Ground state of a quantum graph with two independent loops and nine Dirichlet ends

The wires are AB, AL, BC, BD, BE, CJ, DF, EG, EH, GI, HK, IJ, KL, AO, CO, DO, GO, HO, IO, JO, KO, LO of length 1. On each, the Hamiltonian is −d²/dx². At an end marked O, ψ = 0. At the vertices A to L, ψ is continuous and its outgoing slopes add up to zero. Bound the lowest level λ₁.

Bounds are rounded outwards (lower ones down, upper ones up), and the tabulated energies are rounded up. Gaps come from the printed bounds.

The total length is 22, and cutting DF would isolate a part from O, so rearrangement onto an interval with one free end gives λ₁ ≥ π²/1936 ≥ 0.00509.

The torsion function w solves −w″ = 1. Its vertex values, named after the vertices, obey Σ(own − neighbour's)/ℓ = Σℓ/2, summed over a vertex's wires, of lengths ℓ:

6A − 2B − 2L = 3
−A + 4B − C − D − E = 2
−2B + 6C − 2J = 3
−2B + 6D − 2F = 3
−2B + 6E − 2G − 2H = 3
−2D + 2F = 1
−2E + 6G − 2I = 3
−2E + 6H − 2K = 3
−2G + 6I − 2J = 3
−2C − 2I + 6J = 3
−2H + 6K − 2L = 3
−2A − 2K + 6L = 3

So (A, B, C, D, E, F, G, H, I, J, K, L) = (748, 1038, 748, 889, 1027, 1074, 744, 744, 650, 651, 650, 651)/370.

wire | ℓ | w, with x from the first end | maximum | ∫w | ∫w²
AB | 1 | 374/185 + 95x/74 − x²/2 | 2.805 at B | 2.497 | 6.287
AL | 1 | 374/185 + 44x/185 − x²/2 | 2.050 at x = 44/185 | 1.974 | 3.903
BC | 1 | 519/185 − 21x/74 − x²/2 | 2.805 at B | 2.497 | 6.287
BD | 1 | 519/185 + 18x/185 − x²/2 | 2.810 at x = 18/185 | 2.687 | 7.237
BE | 1 | 519/185 + 87x/185 − x²/2 | 2.916 at x = 87/185 | 2.874 | 8.261
CJ | 1 | 374/185 + 44x/185 − x²/2 | 2.050 at x = 44/185 | 1.974 | 3.903
DF | 1 | 889/370 + x − x²/2 | 2.903 at F | 2.736 | 7.508
EG | 1 | 1027/370 − 49x/185 − x²/2 | 2.776 at E | 2.477 | 6.184
EH | 1 | 1027/370 − 49x/185 − x²/2 | 2.776 at E | 2.477 | 6.184
GI | 1 | 372/185 + 91x/370 − x²/2 | 2.041 at x = 91/370 | 1.967 | 3.876
HK | 1 | 372/185 + 91x/370 − x²/2 | 2.041 at x = 91/370 | 1.967 | 3.876
IJ | 1 | 65/37 + 93x/185 − x²/2 | 1.883 at x = 93/185 | 1.841 | 3.392
KL | 1 | 65/37 + 93x/185 − x²/2 | 1.883 at x = 93/185 | 1.841 | 3.392
AO | 1 | 374/185 − 563x/370 − x²/2 | 2.022 at A | 1.094 | 1.539
CO | 1 | 374/185 − 563x/370 − x²/2 | 2.022 at C | 1.094 | 1.539
DO | 1 | 889/370 − 352x/185 − x²/2 | 2.403 at D | 1.285 | 2.133
GO | 1 | 372/185 − 559x/370 − x²/2 | 2.011 at G | 1.089 | 1.524
HO | 1 | 372/185 − 559x/370 − x²/2 | 2.011 at H | 1.089 | 1.524
IO | 1 | 65/37 − 93x/74 − x²/2 | 65/37 at I | 0.962 | 1.183
JO | 1 | 651/370 − 233x/185 − x²/2 | 1.759 at J | 0.963 | 1.187
KO | 1 | 65/37 − 93x/74 − x²/2 | 65/37 at K | 0.962 | 1.183
LO | 1 | 651/370 − 233x/185 − x²/2 | 1.759 at L | 0.963 | 1.187

For a positive function, the least value of −w″/w is a lower bound (Barta), so λ₁ ≥ 1/max w ≥ 0.3429. As a trial state, w gives λ₁ ≤ ∫w/∫w² ≈ 39.31/83.29, at most 0.4720.

Grounding one more vertex (ψ = 0 there) gives a lowest level of at most λ₂. The new torsion function peaks at 2.514 for A, 1.5946 for B, 2.514 for C, 2.374 for D, 2.377 for E, 2.640 for F, 2.715 for G, 2.715 for H, 2.798 for I, 2.755 for J, 2.798 for K and 2.755 for L. With B grounded it has A = 38/41, C = 38/41, D = 1, E = 121/82, F = 3/2, G = 60/41, H = 60/41, I = 58/41, J = 105/82, K = 58/41, L = 105/82 and peaks on EG and on EH, so Barta gives λ₂ ≥ 0.627.

The energy of w is 39.31/83.29 ≈ 0.4720, and its variance is 22/83.29 − 0.4720² ≈ 0.0414. Temple's bound is 0.4720 − 0.0414/(0.627 − 0.4720), so λ₁ ≥ 0.2049, no better than Barta's 0.3429. Each further step solves −v″ = w and replaces w by v. The table gives its energy and variance, and Temple's bound both with λ₂ ≥ 0.627 and with λ₂ ≥ 0.853, which an exact count of levels proves.

step | upper | variance | lower, with 0.627 | with 0.853 | smaller gap/upper | time so far
1 | 0.4720 | 0.0414 | 0.2049 | 0.3633 | 23% | 1 ms
2 | 0.45951 | 0.00139 | 0.4512 | 0.4559 | 0.79% | 5 ms
3 | 0.457638 | 0.00027201 | 0.45603 | 0.45694 | 0.15% | 7 ms
4 | 0.45720 | 6.8×10⁻⁵ | 0.45679 | 0.45702 | 0.039% | 10 ms